Ground-state energy of soft matter in 5 dimensions with the flat-topped repulsion exp(−(r/1.24)⁴)

Identical classical particles lie in 5 dimensions at mean density 1, with the pair energy v(r) = exp(−(r/1.24)⁴). They may coincide. Bound e₀, the infimum of the energy per particle e over all periodic configurations, with any cell and any number of particles in it.

Bounds are rounded outwards (lower ones down, upper ones up). Unless stated otherwise, gaps come from the printed bounds, and shares of the gap are rounded so that they add up.

Poisson summation gives, for any smooth and rapidly falling radial h,
e = [ĥ(0) − h(0)]/2 + ½ Σ n (v − h)(r) + ½ Σ m ĥ(k),
where n is the mean number of partners at distance r, m ≥ 0 is the Bragg intensity at |k| > 0 (1 for each reciprocal vector of a lattice), and transforms use exp(−2πik·x). The first term is Cohn and Kumar's bound if h ≤ v and ĥ ≥ 0. Numerically v̂(0) = 17.484, and v̂ dips to −0.22 at k = 0.83, so h = v isn't allowed. The D₅* crystal has its first Bragg shell at 1.231, and putting that at the dip would take (1.231/0.83)⁵ = 7.2 particles per site.

The best trial crystal from a wider scan, and four of its rivals, with each pair on a site costing v(0) = 1. Both v and e use the unrounded r, and e covers all shells, with the tail bounded.
crystal | per site | first three r (n) on other sites | v(r) | e, at most
D₅ | 7 | 1.817 (280), 2.569 (630), 3.147 (1680) | 0.00996, 9.8×10⁻⁹, <10⁻¹² | 4.395
D₅ | 8 | 1.866 (320), 2.639 (720), 3.232 (1920) | 0.00592, 1.2×10⁻⁹, <10⁻¹² | 4.448
D₅ | 6 | 1.762 (240), 2.491 (540), 3.051 (1440) | 0.0170, 8.4×10⁻⁸, <10⁻¹² | 4.541
D₅* | 7 | 1.695 (70), 1.895 (224), 2.397 (280) | 0.0304, 0.00426, 8.55×10⁻⁷ | 4.542
A₅⁺³ | 7 | 1.775 (210), 2.173 (210), 2.806 (924) | 0.0151, 7.96×10⁻⁵, 4.1×10⁻¹² | 4.592

A certificate of degree 3. With x = 0.5πr² and y = πk²/0.5, the transform takes x, x², x³ times e⁻ˣ to 2.5 − y, 8.75 − 7y + y², 39.375 − 47.25y + 13.5y² − y³ times 0.5^(−5/2) e⁻ʸ. So
h = (0.998 + 0.0755x + 0.195x² − 0.0358x³) e⁻ˣ has
ĥ = 0.5^(−5/2) (1.483375 + 0.25105y − 0.2883y² + 0.0358y³) e⁻ʸ.
Interval arithmetic proves h ≤ v and ĥ ≥ 0. It's nearly tight at r = 0 (v = 1.000, h = 0.9980), r = 1.89 (v = 0.004530, h = 0.004523) and k = 0.89 (ĥ = 0.00020). With ĥ(0) = 8.3912 it gives e₀ ≥ 3.69.

Higher degrees, verified in the same way, with the best of five widths. Gaps are relative to the correlation energy, 4.347, by which the upper bound undercuts the 8.742 of uncorrelated particles. The shells (uncertified) are the first with a weight over 0.001 in the relaxed optimum, the cheapest n, m ≥ 0 that obey Poisson's formula to that degree. No configuration need have them.
degree | x/πr² | r (n) | k (m) | lower bound | gap | seconds (for that width)
3 | 0.5 | 0 (5.68), 1.895 (407) | 0.886 (60.5) | 3.707 | 16% | 0.04
7 | 0.5 | 0 (5.84), 1.86 (344), 2.908 (1994) | 0.862 (50.2), 1.345 (280) | 4.005 | 9.0% | 0.04
15 | 0.5 | 0 (5.83), 1.852 (332), 2.819 (1391) | 0.859 (48.7), 1.307 (203) | 4.054 | 7.8% | 0.09
27 | 0.6 | 0 (5.83), 1.852 (332), 2.812 (1349) | 0.859 (48.6), 1.304 (198) | 4.057 | 7.8% | 0.1
Degree 41 gave no better verified bound. So 4.057 ≤ e₀ ≤ 4.395.

The gap, from unrounded values, shell by shell in the best trial state:
shell | n or m | share of gap
r = 0 | 6 | under 0.1%
r = 1.817 | 280 | 7.8%
r = 2.569 | 630 | 21.5%
k = 0.778 | 10 | 33.5%
k = 0.87 | 32 | 1.0%
k = 1.101 | 40 | 29.0%
Farther shells supply 7.2%.

The last h also proves e₀ ≥ 4.557ρ − 0.5 at every density ρ. If no two particles are closer than r₀, h ≤ v is only needed beyond it, and degree 41 gives e ≥ 4.198 for r₀ = 0.2, e ≥ 4.384 for r₀ = 0.3 and e ≥ 5.173 for r₀ = 0.5. So no configuration that keeps all particles 0.5 apart can reach e₀.